Quantum bond vibrations in dodecahexaene, C₁₂H₁₄

In a Su–Schrieffer–Heeger model without Coulomb terms, 12 π electrons in all, each of spin ½, move on 12 carbon atoms, bonded along 1–2–3–4–5–6–7–8–9–10–11–12. The one-electron matrix h has −t on each of the 11 bonds, and each t is the coordinate of its own untruncated oscillator, with the potential (t − 1)²/κ and the quantum ω. In units of an unstrained bond's hopping, κ = 0.8 and ω = 0.1. Enclose the ground energy E, counted from the free oscillators' zero-point energy.

Bounds are rounded outwards (lower ones down, upper ones up), and both terms of a bond's energy are rounded so as to lower it. The tables' gaps come from the printed numbers.

At t = 1, det(x + h) = (x⁶ − x⁵ − 5x⁴ + 4x³ + 6x² − 3x − 1)(x⁶ + x⁵ − 5x⁴ − 4x³ + 6x² + 3x − 1). The occupied Hückel levels are −1.942, −1.771, −1.497, −1.136, −0.709, −0.241, which give −14.592. A Lewis structure that doubles 1–2, 3–4, 5–6, 7–8, 9–10, 11–12, at t = 1.8, gives E ≤ −6·2.8 = −16.8.

At any geometry the electrons' energy is at least −tr|X|, with X = h − μ, and tr|X| ≤ tr(A + XA⁻¹X)/2 for every matrix A > 0. That is quadratic in the t's, so H lies above a set of softened harmonic oscillators. For μ = 0 and a diagonal A, each atom adds −A/2. A bond gains −ct², with c the mean of 1/A on its two atoms, and its ground energy is −c/(1 − κc) + (ω/2)(√(1 − κc) − 1).
A = 2.2, as in McClelland's bound, gives E ≥ −12·1.1 − 11(0.7143 + 0.0102) = −21.1695. Better, take A = 1.7 on the two atoms with one bond and 2.2 on the ten atoms with two bonds:
two bonds of type 1–2: c = 195/374, 1 − κc = 109/187, energy −0.8945 − 0.0119
nine bonds of type 2–2: c = 5/11, 1 − κc = 7/11, energy −0.7143 − 0.0102
So E ≥ −(2·1.7 + 10·2.2)/2 − 2·0.9064 − 9·0.7245 = −21.0333.

From above, relaxing the bonds to t = 1 + κp, with p the bond order, moves the levels to −2.92, −2.68, −2.29, −1.79, −1.20, −0.60, at an elastic cost of 4.244. From the unrounded levels, that determinant gives E ≤ −18.716, and mixing in states with one phonon and one electron–hole pair gives E ≤ −18.750 (30 ms). The unrounded levels' HOMO–LUMO gap goes from 0.482 to 1.193. The tables give upper minus lower bound relative to the upper bound's gain over Hückel, here 4.158. The choice A = |X|, with μ at the Fermi level, makes the inequality exact at one geometry. At the relaxed one its diagonal is 1.59, 2.10, 1.91, 1.98, 1.94, 1.95, 1.95, 1.94, 1.98, 1.91, 2.10, 1.59. The first two rows are worked above, and each later bound is a separate certificate with a full matrix A.
A | E ≥ | gap
a number | −21.1695 | 58%
by number of bonds | −21.0333 | 55%
|X| with every t ≈ 1.53 | no bound: the oscillators are unstable | undefined
|X| at the relaxed geometry | −18.907 | 3.8%
optimized (7 ms) | −18.904 | 3.7%

At the relaxed geometry the comparison potential touches the true one and is convex, so for classical nuclei that geometry is the global minimum (to 10⁻⁶ in energy). The optimized A leaves frequencies of 0.48, 0.52, 0.55, 0.58, 0.61, 0.66, 0.74, 0.77, 0.79, 0.81, 0.81 times ω. Against the determinant it loses 0.188, 1.5% of that in the potential's minimum and 98.5% in zero-point energy, while the phonon admixture gains 0.034. Uncertified:
bonds | Hückel p | relaxed t | mean t in the lower bound
1–2, 11–12 | 0.86 | 1.73 | 1.72
2–3, 10–11 | 0.50 | 1.31 | 1.32
3–4, 9–10 | 0.74 | 1.67 | 1.65
4–5, 8–9 | 0.55 | 1.35 | 1.36
5–6, 7–8 | 0.72 | 1.66 | 1.63
6–7 | 0.56 | 1.35 | 1.37

one change | range of relaxed t | E ≥, relaxed A | E ≥, optimized A | E ≤ | gap
ω = 0.03 | as above | −18.774 | −18.774 | −18.727 | 1.1%
ω = 0.3 | as above | −19.287 | −19.263 | −18.810 | 11%
ω = 0.5 | as above | −19.667 | −19.603 | −18.862 | 17%
ω = 1 | as above | −20.616 | −20.392 | −18.967 | 33%
κ = 0.1 | 1.05 to 1.09 | −15.130 | −15.130 | −15.102 | 5.5%
κ = 0.2 | 1.09 to 1.17 | −15.668 | −15.667 | −15.614 | 5.2%
κ = 0.3 | 1.14 to 1.26 | −16.205 | −16.203 | −16.129 | 4.8%
κ = 1.2 | 1.41 to 2.13 | −21.103 | −21.101 | −20.908 | 3.1%
κ = 1.5 | 1.46 to 2.43 | −22.775 | −22.773 | −22.559 | 2.7%